Choosing moments to bound the energy of a C₁₀H₁₀ non-Kekulé diradical with one hexagon in the Pariser–Parr–Pople model

The molecule is C₁₀H₁₀, with the SMILES [CH2]C(=C)c1ccc([CH2])cc1. Its 10 carbons, numbered in that order, have one π orbital each, and the 10 bonds are 1–2–3, 4–5–6–7–8, 9–10, 2–4, 4–10 and 7–9. The Hamiltonian is H = −t Σ hᵢⱼ + U Σ nᵢ↑nᵢ↓ + Σ Vᵢⱼ(nᵢ − 1)(nⱼ − 1), where hᵢⱼ = Σσ (c†ᵢσ cⱼσ + h.c.) hops along a bond. Here t = 2.4 eV and U = 11.26 eV. The geometry is idealized as flat, with bonds of 1.4 Å, regular rings, radial bonds from the rings and 120° angles in the chains; 1–2–4–5 is trans. The last sum has each pair of atoms once. At r Å apart, Vᵢⱼ is Ohno's form U/√(1 + (Ur/14.4)²) rounded to 0.01 eV, which at the shortest distances gives 7.59 eV at 1.40 Å, 5.25 eV at 2.425 Å and 4.68 eV at 2.80 Å.

E₀ is the lowest energy of this finite lattice model with 10 π electrons. Which of 10 families of constraints raise a lower bound on it most cheaply?

Bounds are rounded outwards (lower ones down, upper ones up), and in the table of candidates, shares between 1.5% and 2% are rounded down. Unless stated otherwise, gaps and percentages come from the printed numbers.

The Hückel levels are ±5.367, ±4.157, ±2.400 (twice) and 0 (twice) eV, so 10 free electrons leave an open shell, with two in the two orbitals at 0 eV, at a total of −28.65 eV. With the interaction, the best determinant found, with Sᶻ = 1, gives E₀ ≤ −19.6039 eV, and a Lanczos vector of spin 1 over 63,504 determinants gives E₀ ≤ −20.6569 eV. Their difference, 1.0530 eV, serves as the correlation energy.

A ground state makes the matrix ⟨A†B⟩ positive semidefinite for A, B in any list of operators, and has ⟨A†(Σnᵢ − 10)⟩ = 0, so the least ⟨H⟩ under these conditions is a lower bound. The first list has 1, cᵢσ, nᵢ, nᵢ↑nᵢ↓, cᵢ↑cᵢ↓, the spins Sᵢ and their adjoints. Averaging over spin rotations, particle–hole conjugation and the symmetry (1↔3, 5↔10, 6↔9) leaves 129 unknown moments, and the bound is −28.6470 eV, which up to rounding is no better than dropping the interaction. No state has the optimal moments found. They make atom 2 empty, single and double with probabilities p₀ = 0.000, p₁ = 1.000 and p₂ = 0.000, for which Cauchy–Schwarz limits √(⟨h₁₂⟩² + ⟨h₂₃⟩² + ⟨h₂₄⟩²) to √(8p₁)(√p₀ + √p₂) = 0.00, yet they have √(1.301² + 1.301² + 0.748²) = 1.99.

At atom 2 the equations of motion are
  [c₂↑, H] = −2.4c₁↑ − 2.4c₃↑ − 2.4c₄↑ + 11.26n₂↓c₂↑ + φc₂↑,
  [n₂↓c₂↑, H] = 11.26n₂↓c₂↑ + φn₂↓c₂↑ − 2.4(n₂↓c₁↑ − S⁻₂c₁↓ + c†₁↓c₂↑c₂↓) − 2.4(n₂↓c₃↑ − S⁻₂c₃↓ + c†₃↓c₂↑c₂↓) − 2.4(n₂↓c₄↑ − S⁻₂c₄↓ + c†₄↓c₂↑c₂↓),
where φ = 7.59(n₁ − 1) + 7.59(n₃ − 1) + 7.59(n₄ − 1) + 5.25(n₅ − 1) + … is the potential of the other atoms.
They suggest some of these 10 candidates, each taken together with adjoints, spin-rotated images and i ↔ j:
- Hubbard operators: nᵢ↓cᵢ↑ on the 10 atoms
- spin-flip hops: c†ᵢ↑cⱼ↓ on the 10 bonds
- triplet pairs: cᵢ↑cⱼ↑ on the 10 bonds
- spin-dressed electrons: Sᶻᵢcⱼ↑ + S⁻ᵢcⱼ↓ on the 10 bonds
- charge-dressed electrons: nᵢcⱼ↑ on the 10 bonds
- electron triples: cᵢ↑cᵢ↓cⱼ↑ on the 10 bonds
- spin-dressed Hubbard operators: Sᶻᵢ(nⱼ↓ − ½)cⱼ↑ + S⁻ᵢ(nⱼ↑ − ½)cⱼ↓ on the 10 bonds
- distant charge dressings: nᵢcₖ↑ on the 13 pairs i, k two bonds apart
- distant pair dressings: c†ₖ↓cᵢ↑cᵢ↓ on the 13 pairs i, k two bonds apart
- three-site operators: the spin-½ parts of c†cc, one factor per atom, on the 13 connected triples

Each round tries every candidate left. The table gives the share of the remaining gap that it closes, and in brackets the moments that it adds. Of those that close at least 2% and a third of the round's largest share, the best per added moment is kept. A row ends when its family is kept. We stop after six rounds. Figures for sets whose bounds aren't printed use unrounded values.

candidate | round 1 | round 2 | round 3 | round 4 | round 5 | round 6
Hubbard operators | 50% (37)
spin-flip hops | 0.1% (50) | 0% (50) | 0% (50) | 1% (42) | 1% (42) | 3% (8)
triplet pairs | 0% (25) | 0% (25) | 0% (25) | 0% (17) | 0% (17) | <0.1% (4)
spin-dressed electrons | 0% (89) | 16% (125) | 31% (191)
charge-dressed electrons | 38% (89) | 47% (125)
electron triples | 0% (60) | 4% (54) | 1.5% (46) | 1% (46) | 0.3% (46) | 2% (26)
spin-dressed Hubbard operators | 0% (102) | 1% (125) | 11% (191) | 4% (252) | 8% (328) | 8% (619)
distant charge dressings | 0% (126) | 32% (175) | 40% (257) | 46% (333)
distant pair dressings | 0% (140) | 9% (189) | 7% (292) | 3% (368) | 11% (514) | 18% (685)
three-site operators | 0% (644) | 1% (783) | 26% (1046) | 37% (1261) | 56% (1542)

round | added | moments | largest block | seconds for the kept set | E₀ ≥ | gap/correlation energy
1 | Hubbard operators | 166 | 14 | 0.06 | −24.6864 | 383%
2 | charge-dressed electrons | 291 | 26 | 0.1 | −22.7873 | 202%
3 | spin-dressed electrons | 482 | 38 | 0.3 | −22.1235 | 139%
4 | distant charge dressings | 815 | 51 | 0.8 | −21.4482 | 75%
5 | three-site operators | 2357 | 90 | 11 | −21.0060 | 33%
6 | distant pair dressings | 3042 | 103 | 17 | −20.9447 | 27%

The distant charge dressings work together with the Hubbard operators: they raise the bound by under 0.001 eV in round 1, but by 1.287 eV in round 2. Once the spin-dressed electrons are in, the gain from spin-dressed Hubbard operators falls from 0.238 eV to 0.055 eV. Leaving one family out of the final set multiplies its gap by 1.86 (Hubbard operators), 6.9 (charge-dressed electrons), 2.7 (spin-dressed electrons), 3.0 (distant charge dressings), 2.4 (three-site operators) and 1.21 (distant pair dressings).

Here are some uncertified moments of the optima found, beside the symmetry-averaged trial state's. Spin correlations are left out where the energy needn't fix them yet.

moment | round 1 | round 2 | round 6 | trial state
⟨n₁↑n₁↓⟩ | 0.084 | 0.088 | 0.107 | 0.110
⟨n₂↑n₂↓⟩ | 0.220 | 0.207 | 0.200 | 0.200
⟨n₄↑n₄↓⟩ | 0.220 | 0.195 | 0.196 | 0.202
⟨n₅↑n₅↓⟩ | 0.201 | 0.188 | 0.193 | 0.198
⟨n₆↑n₆↓⟩ | 0.192 | 0.172 | 0.183 | 0.190
⟨h₁₂⟩ | 1.251 | 1.249 | 1.223 | 1.240
⟨h₂₄⟩ | 0.795 | 0.759 | 0.715 | 0.650
⟨h₄₅⟩ | 1.165 | 1.125 | 1.130 | 1.155
⟨h₅₆⟩ | 1.410 | 1.415 | 1.367 | 1.363
⟨h₆₇⟩ | 1.060 | 0.986 | 1.028 | 1.044
⟨S₁·S₂⟩ | – | – | −0.254 | −0.259
⟨S₂·S₄⟩ | – | – | −0.091 | −0.066
⟨S₄·S₅⟩ | – | – | −0.189 | −0.189
⟨S₅·S₆⟩ | – | – | −0.273 | −0.262

The mean occupations per one-electron orbital, each rounded on its own, are:

level | round 1 | round 2 | round 6 | trial state
−5.367 | 1.997 | 1.988 | 1.977 | 1.978
−4.157 | 1.991 | 1.980 | 1.957 | 1.954
−2.400 | 1.967 | 1.941 | 1.916 | 1.917
0.000 | 1.000 | 1.000 | 1.000 | 1.000
2.400 | 0.033 | 0.059 | 0.084 | 0.083
4.157 | 0.009 | 0.020 | 0.043 | 0.046
5.367 | 0.003 | 0.012 | 0.023 | 0.022

With the multipliers checked in interval arithmetic, the families kept give −20.9447 ≤ E₀ ≤ −20.6569 eV. For the plain Hubbard model on the same graph, in units of t, here is the bracket with the first list and Hubbard operators, and the share of it that one more family closes.

model | Hubbard, U = 1t | Hubbard, U = 2t | Hubbard, U = 4t
E₀ ≤ | −9.836 | −8.083 | −5.560
E₀ ≥ | −10.124 | −8.661 | −6.556
spin-flip hops | 0% | 0% | 0%
triplet pairs | 0% | 0% | 0%
spin-dressed electrons | 65% | 61% | 55%
charge-dressed electrons | 14% | 18% | 20%
electron triples | 0% | 0% | 0%
spin-dressed Hubbard operators | 13% | 19% | 27%
distant charge dressings | 19% | 11% | 5%
distant pair dressings | 14% | 6% | 2%
three-site operators | 11% | 13% | 13%